Two unequal rooms joined by one door

The hard box 0 < x < 11, 0 < y < 5 has a thin hard wall at x = 7, open for 1 < y < 4. Bound the lowest levels of the continuum −∇².

Bounds, including those on the lowest level's shift, are rounded outwards (lower ones down, upper ones up). Gaps, percentages and the shift come from the printed numbers.

Without the wall, the first levels are 146π²/3025 = 0.4764 and 221π²/3025 = 0.7211. With the door shut, the first is 74π²/1225 = 0.596205. At energy E, the mode sin qy with q = mπ/5 has κ = √(q² − E), and with unit value at the wall and zero at both ends, its slope drops there by D = κ(coth 7κ + coth 4κ).

Weinstein's method lowers the levels by relaxing ψ = 0 on the wall to the single condition ∫gψ dy = 0. Take g = 1 on (0, 0.75), 6 on (0.75, 1), 6 on (4, 4.25) and 1 on (4.25, 5), so that G = ∫g sin qy dy = [1 + 5 cos(3q/4) − 6 cos(q) + 6 cos(4q) − 5 cos(17q/4) − cos(5q)]/q. At E = 0.531:

m | κ | D | G | G²/D ≤
1 | 0.36907i | −0.5562 | 1.9128 | −6.578
3 | 1.7384 | 3.477 | 3.8582 | 4.282
5 | 3.056 | 6.112 | 2.2055 | 0.796
7 | 4.3374 | 8.675 | −0.948 | 0.104
9 | 5.608 | 11.22 | −2.166 | 0.419
11 | 6.873 | 13.75 | −0.458 | 0.016
13 | 8.136 | 16.27 | 1.908 | 0.224
15 | 9.3966 | 18.793 | 2.2357 | 0.266
17 | 10.657 | 21.31 | 0.388 | 0.008
19 | 11.916 | 23.83 | −1.392 | 0.082

The modes that the table skips have G = 0. The later terms add at most 0.198, for a total of at most −0.183. A negative total means that the constraint removes the one level below E, so λ₁ ≥ 0.531. From above, let ψ solve −∇²ψ = Eψ in each room. Across the door it is piecewise linear, with 0 at the ends and 2 at 1.5, 3 at 2.5 and 2 at 3.5. Its transform is F = [−4 sin(q) + 3 sin(3q/2) + 2 sin(5q/2) + 3 sin(7q/2) − 4 sin(4q)]/q². At E = 0.541:

m | κ | D | F | F²D ≤
1 | 0.38238i | −0.7465 | 5.4506 | −22.17
3 | 1.7355 | 3.471 | −2.1824 | 16.54
5 | 3.0543 | 6.109 | −0.405 | 1.01
7 | 4.3363 | 8.673 | 0.386 | 1.30
9 | 5.607 | 11.21 | 0.361 | 1.47
11 | 6.872 | 13.74 | −0.242 | 0.81
13 | 8.135 | 16.27 | −0.112 | 0.21
15 | 9.396 | 18.79 | 0.045 | 0.04
17 | 10.656 | 21.31 | 0.068 | 0.10
19 | 11.915 | 23.83 | −0.015 | 0.01

The modes that the table skips have F = 0. The later terms add at most 0.25, for a total of at most −0.43. This has the sign of ∫|∇ψ|² − Eψ², so λ₁ ≤ 0.541. With several functions of each kind the sums become matrices, whose negative eigenvalues count the levels. The first row below starts afresh, with a constant g on each piece of wall and a single hat function in each door, and later rows subdivide these, most finely near the wall's tips.

functions g, ψ | λ₁ | λ₂ | λ₃ | λ₄ | λ₁'s gap/shift | time
2, 1 | 0.521 to 0.553 | 0.763 to 0.822 | 1.134 to 1.142 | 1.752 to 1.781 | 52% | 0.1 s
6, 5 | 0.5321 to 0.5382 | 0.779 to 0.790 | 1.136 to 1.138 | 1.760 to 1.766 | 10% | 0.1 s
12, 11 | 0.5342 to 0.5358 | 0.7830 to 0.7858 | 1.136 to 1.137 | 1.761 to 1.763 | 2.6% | 0.2 s
26, 23 | 0.53488 to 0.53502 | 0.7841 to 0.7844 | 1.136 to 1.137 | 1.762 to 1.763 | 0.23% | 0.3 s

The shift of λ₁ from the shut room is 0.06118 to 0.06133, and the table divides by the first. That is 51% of what removing the wall would give, with 60% of it open.